Two bosons in a one-dimensional trap with a point barrier

Two identical bosons A of mass 1 move on a continuous line, each in a harmonic trap with ħ = ω = 1, at whose centre sits a fixed point barrier B. Pairs repel by gδ(x − x′), with g(AA) = 0.5 and g(AB) = 1. E is the second level of odd parity.

Bounds are rounded outwards (lower ones down, upper ones up). Gaps come from the printed numbers.

In mass-scaled coordinates this is a plane oscillator, where a pair of reduced mass μ makes a δ line of strength γ = g√μ: 0.5√(1/2) = 0.35355 for AA and 1√1 = 1.0000 for AB. Each ordering fills a wedge of angle φ, with cos²φ = (1/2) × 1/1² = 1/2 (45.00°) for AAB and φ = 90° for ABA. Free levels are 2, 4, 4, 6, 6, 6, 8, 8, …, and hard cores on all three pairs give 1 + 360°/90.00° in ABA, so 4 ≤ E ≤ 5.

In the free states with (3, 0) and (1, 2) quanta along and across AA, √π V = 0.35355 × [[1, 0], [0, 1/2]] + 2 × 1.0000 × [[5/16, 0.1083], [0.1083, 7/16]] ≈ [[0.979, 0.217], [0.217, 1.052]], with eigenvalues 0.795 and 1.236, so first order estimates 4 + 0.795/√π = 4.449.

Weinstein weakens each line by letting it act on only n Hermite modes. With G their free resolvent, each negative eigenvalue of 1/γ + G(ε) is a level lifted above ε. Take ε = 4.07 and the mode x exp(−x²/2), which leaves 2.57 for the motion across. On one line G = Γ(−1.035)/2Γ(−0.535) = −3.9605. Between lines whose directions differ by θ, √π G = Σⱼ C(2j, j) 4⁻ʲ cos²ʲ⁻¹θ (cos²θ − 2j sin²θ)/(2j + 2 − ε):
AA and AB, θ = 45.00°: √(1/2) × [−1/2.07 + (1/4)/0.07 − (9/32)/1.93 − (25/128)/3.93 − (245/2048)/5.93 + …], so the whole series gives G = 1.1397
AB and the other AB, θ = 180° − 90.00°: G = 0 at a right angle.
On AA and the normalized sum of the AB modes (whose coupling to AA gains √2), 1/γ + G = [[2.8284 − 3.9605, 1.6118], [1.6118, 1.0000 − 3.9605 + 0]], with eigenvalues −3.90 and −0.193. Of three free levels under 4.07, one can stay, so E ≥ 4.07. At 4.12, [[0.558, 0.776], [0.776, −1.271]] lifts one of three, too few.

Rayleigh–Ritz with polynomials in each wedge's polar coordinates gives upper bounds. Gaps are relative to the shift from 4, about 0.355.
n | trial functions | lower | upper | gap | time
1 | hard cores | 4.07 | 5.00 | 262% | 40 ms
2 | 12 | 4.35 | 4.53 | 51% | 50 ms
4 | 40 | 4.355409 | 4.355438 | 0.0082% | 50 ms
8 | 84 | 4.3554207 | 4.3554222 | 0.00042% | 70 ms
16 | 180 | 4.35542191 | 4.35542213 | 6.2×10⁻⁵% | 0.14 s
So 4.35542191 ≤ E ≤ 4.35542213. Eight modes give 4.254 without AA (whose trial ⟨V⟩ is 0.072) and 4.097 without AB (whose trial ⟨V⟩ is 0.193).

The same methods enclose the other low levels of this symmetry.
level | free | bounds (lower at n = 8) | all cores hard
lowest | 2 | [2.608752, 2.608765] | 1 + 180°/45.00° ≈ 5.000 in AAB
third | 4 | [4.546986, 4.547022] | 3 + 180°/45.00° ≈ 7.000 in AAB
fourth | 6 | [6.286743, 6.286745] | 3 + 360°/90.00° ≈ 7.000 in ABA
fifth | 6 | [6.414768, 6.414778] | 5 + 180°/45.00° ≈ 9.000 in AAB
sixth | 6 | [6.509139, 6.509206] | 1 + 360°/45.00° ≈ 9.000 in AAB

Scaling all couplings:
g(AA), g(AB) | lower at n = 16 | upper
0.05, 0.1 | 4.0439724 | 4.0439725
0.25, 0.5 | 4.2009829 | 4.2009830
1, 2 | 4.5552314 | 4.5552317
5, 10 | 4.8867763 | 4.8867765